Charge transfer with four strictly correlated electrons on 9 sites of a triangular lattice

A finite lattice model has four electrons, at most one per site. Along two unit vectors at 60°, the sites are A (0,0), B (1,0), C (0,1), D (5,0), E (3,1), F (4,1), G (5,1), H (3,2), J (4,2):

  A B       D
   C     E F G
          H J

The gate-screened pair energy 100(1/r − 1/√(r² + 36)) is rounded to w = 84, 42, 34, 23, 18, 14, 13, 11, 9, 9, 7, 6, 6 at squared distances r² = 1, 3, 4, 7, 9, 12, 13, 16, 19, 21, 25, 28, 31. For 0 ≤ x ≤ 0.9 the mean occupations are ρ = A 1 − x, B 0.9 − x, C 0.6, D 0.2, E x, F 0.2, G 0.1 + x, H 0.4, J 0.6. A plan is a mixture of configurations (lists of occupied sites) with these means, and V(x) is the least mean repulsion of any plan.

The pair energies are
   B  C  D  E  F  G  H  J
A 84 84  7 13  9  6  9  6
B    84 11 23 13  9 14  9
C        9 18 11  7 13  9
D          42 84 84 34 42
E             84 34 84 42
F                84 84 84
G                   42 84
H                      84

Lower bounds. For a potential u on the sites, let c be the least of repulsion minus summed u over the 126 configurations. Averaging over a plan gives V(x) ≥ c + Σ u_i ρ_i(x), a line of slope u_E + u_G − u_A − u_B. Each u below is optimal at the stated x, and a configuration that attains c is in brackets.
1. At x = 0, u = (120, 128, 125, 0, 24, 54, 5, 55, 47) has c = 276 − 420 = −144 (ABCJ) and Σuρ = 371.7 − 219x, so V ≥ 227.7 − 219x.
2. At x = 0.9, u = (0, 14, 9, 132, 180, 224, 172, 183, 180) has c = 188 − 535 = −347 (AEGH) and Σuρ = 287.6 + 338x, so V ≥ −59.4 + 338x.
3. Lines 1 and 2 cross at x ≈ 0.52, where u = (0, 8, 9, 3, 36, 80, 36, 41, 38) has c = 161 − 86 = 75 (ACGH) and Σuρ = 72 + 64x, so V ≥ 147 + 64x.
4. Lines 1 and 3 cross at x ≈ 0.29, where u = (15, 23, 20, 0, 16, 46, 5, 15, 15) has c = 159 − 53 = 106 (ABDH) and Σuρ = 72.4 − 17x, so V ≥ 178.4 − 17x.
5. Lines 2 and 3 cross at x ≈ 0.75, where u = (0, 15, 10, 132, 141, 184, 164, 144, 140) has c = 152 − 413 = −261 (ADEJ) and Σuρ = 240.7 + 290x, so V ≥ −20.3 + 290x.
6. Lines 1 and 4 cross at x ≈ 0.24, where u = (112, 120, 117, 0, 16, 46, 5, 47, 47) has c = 276 − 396 = −120 (ABCJ) and Σuρ = 346.9 − 211x, so V ≥ 226.9 − 211x.
7. Lines 3 and 4 cross at x ≈ 0.39, where u = (15, 23, 20, 0, 16, 46, 33, 15, 43) has c = 159 − 81 = 78 (ABDJ) and Σuρ = 92 + 11x, so V ≥ 170 + 11x.
8. Lines 3 and 5 cross at x ≈ 0.74, where u = (0, 15, 10, 35, 44, 87, 67, 48, 44) has c = 152 − 123 = 29 (ADEJ) and Σuρ = 96.2 + 96x, so V ≥ 125.2 + 96x.
9. Lines 2 and 5 cross at x ≈ 0.81, where u = (0, 14, 9, 132, 173, 217, 165, 176, 173) has c = 152 − 478 = −326 (ADEJ) and Σuρ = 278.5 + 324x, so V ≥ −47.5 + 324x.
10. Lines 3 and 7 cross at x ≈ 0.43, where u = (15, 23, 20, 0, 47, 77, 33, 46, 43) has c = 205 − 158 = 47 (ABFJ) and Σuρ = 110.6 + 42x, so V ≥ 157.6 + 42x.
11. Lines 3 and 8 cross at x ≈ 0.68, where u = (0, 14, 9, 9, 42, 86, 42, 47, 44) has c = 152 − 95 = 57 (ADEJ) and Σuρ = 86.4 + 70x, so V ≥ 143.4 + 70x.
12. Lines 3 and 10 cross at x ≈ 0.48, where u = (11, 19, 20, 0, 47, 77, 33, 50, 47) has c = 172 − 125 = 47 (ACEJ) and Σuρ = 107 + 50x, so V ≥ 154 + 50x.

Upper bounds. At both ends, and wherever the highest line changes, a plan attains it:
x = 0: 0.5 ABCJ + 0.2 ABDH + 0.1 ABFH + 0.1 ABFJ + 0.1 ACGH costs 0.5·276 + 0.2·159 + 0.1·213 + 0.1·205 + 0.1·161 = 227.7.
Lines 1 and 6, x = 0.8/8 = 0.1: 0.3 ABCJ + 0.2 ABDH + 0.1 ABFJ + 0.1 ABGH + 0.1 ACEJ + 0.1 ACGH + 0.1 BCFJ costs 0.3·276 + 0.2·159 + 0.1·205 + 0.1·164 + 0.1·172 + 0.1·161 + 0.1·210 = 205.8.
Lines 6 and 4, x = 48.5/194 = 0.25: 0.25 ABGH + 0.25 ACEJ + 0.2 BCFJ + 0.1 ABDJ + 0.1 ACGH + 0.05 ABDH + 0.05 BCDJ costs 0.25·164 + 0.25·172 + 0.2·210 + 0.1·159 + 0.1·161 + 0.05·159 + 0.05·164 = 174.15.
Lines 4 and 7, x = 8.4/28 = 0.3: 0.3 ABGH + 0.2 ACEJ + 0.2 BCFJ + 0.1 ACGH + 0.1 ADEJ + 0.1 BCDJ costs 0.3·164 + 0.2·172 + 0.2·210 + 0.1·161 + 0.1·152 + 0.1·164 = 173.3.
Lines 7 and 10, x = 12.4/31 = 0.4: 0.2 ADEJ + 0.2 BCFJ + 0.2 BCGH + 0.1 ABGH + 0.1 ACEJ + 0.1 ACGH + 0.1 AEGJ costs 0.2·152 + 0.2·210 + 0.2·169 + 0.1·164 + 0.1·172 + 0.1·161 + 0.1·185 = 174.4.
Lines 10 and 12, x = 3.6/8 = 0.45: 0.25 BCGH + 0.2 ADEJ + 0.2 BCFJ + 0.15 AEGJ + 0.1 ACGH + 0.05 ACEJ + 0.05 AEGH costs 0.25·169 + 0.2·152 + 0.2·210 + 0.15·185 + 0.1·161 + 0.05·172 + 0.05·188 = 176.5.
Lines 12 and 3, x = 7/14 = 0.5: 0.2 ADEJ + 0.2 BCFJ + 0.2 BCGH + 0.1 ACGH + 0.1 AEGH + 0.1 AEGJ + 0.1 CEGJ costs 0.2·152 + 0.2·210 + 0.2·169 + 0.1·161 + 0.1·188 + 0.1·185 + 0.1·194 = 179.
Lines 3 and 11, x = 3.6/6 = 0.6: 0.2 ADEJ + 0.2 BCGH + 0.2 CEGJ + 0.1 AEGH + 0.1 AEGJ + 0.1 BCFJ + 0.1 CFGH costs 0.2·152 + 0.2·169 + 0.2·194 + 0.1·188 + 0.1·185 + 0.1·210 + 0.1·241 = 185.4.
Lines 11 and 8, x = 18.2/26 = 0.7: 0.4 CEGJ + 0.2 ADEJ + 0.1 AEGH + 0.1 BCGH + 0.1 BFGH + 0.1 CFGH costs 0.4·194 + 0.2·152 + 0.1·188 + 0.1·169 + 0.1·246 + 0.1·241 = 192.4.
Lines 8 and 5, x = 145.5/194 = 0.75: 0.45 CEGJ + 0.15 ADEJ + 0.1 AEGH + 0.1 BFGH + 0.1 CFGH + 0.05 BDGH + 0.05 CEGH costs 0.45·194 + 0.15·152 + 0.1·188 + 0.1·246 + 0.1·241 + 0.05·194 + 0.05·198 = 197.2.
Lines 5 and 9, x = 27.2/34 = 0.8: 0.5 CEGJ + 0.1 ADEJ + 0.1 AEGH + 0.1 BFGH + 0.1 CFGH + 0.1 DEGH costs 0.5·194 + 0.1·152 + 0.1·188 + 0.1·246 + 0.1·241 + 0.1·320 = 211.7.
Lines 9 and 2, x = 11.9/14 = 0.85: 0.45 CEGJ + 0.15 DEGH + 0.1 AEGJ + 0.1 CFGH + 0.05 AEGH + 0.05 BFGH + 0.05 CEFG + 0.05 DEHJ costs 0.45·194 + 0.15·320 + 0.1·185 + 0.1·241 + 0.05·188 + 0.05·246 + 0.05·238 + 0.05·328 = 227.9.
x = 0.9: 0.5 CEGJ + 0.2 DEGH + 0.1 AEGJ + 0.1 CFGH + 0.1 EFGH costs 0.5·194 + 0.2·320 + 0.1·185 + 0.1·241 + 0.1·412 = 244.8.
Mixing neighbouring plans attains it in between, so V is exact throughout. Its greatest sag below its end-to-end chord is 60.9, and relative to that the largest gap was 107% with 2 lines, 14% with 3, 4.8% with 4, 4.0% with 5 or 6, 3.1% with 7, 1.7% with 8 or 9, 0.80% with 10 and 0.42% with 11.

At a kink two potentials are optimal, so their difference stops a combination of counts n from fluctuating:
x | slope | in every optimal plan
0.1 | −219 → −211 | n(DGJ) = 1
0.25 | −211 → −17 | 97n(ABC) + 32n(HJ) = 226
0.3 | −17 → 11 | n(GJ) = 1
0.4 | 11 → 42 | n(EFH) = 1
0.45 | 42 → 50 | n(HJ) − n(AB) = 0
0.5 | 50 → 64 | 7n(DFG) + n(HJ) = 8
0.6 | 64 → 70 | n(AC) = 1
0.7 | 70 → 96 | 25n(D) + 24n(G) + n(E) − n(AJ) = 24, and also n(DG) = 1
0.75 | 96 → 290 | 97n(ABC) + n(HJ) = 98
0.8 | 290 → 324 | 34n(FJ) + 33n(EH) + 2n(G) + n(AD) = 69, and also n(EFHJ) = 2
0.85 | 324 → 338 | n(ABCD) = 1
For any bias b between −211 and −17, V(x) − bx is least at x = 0.25.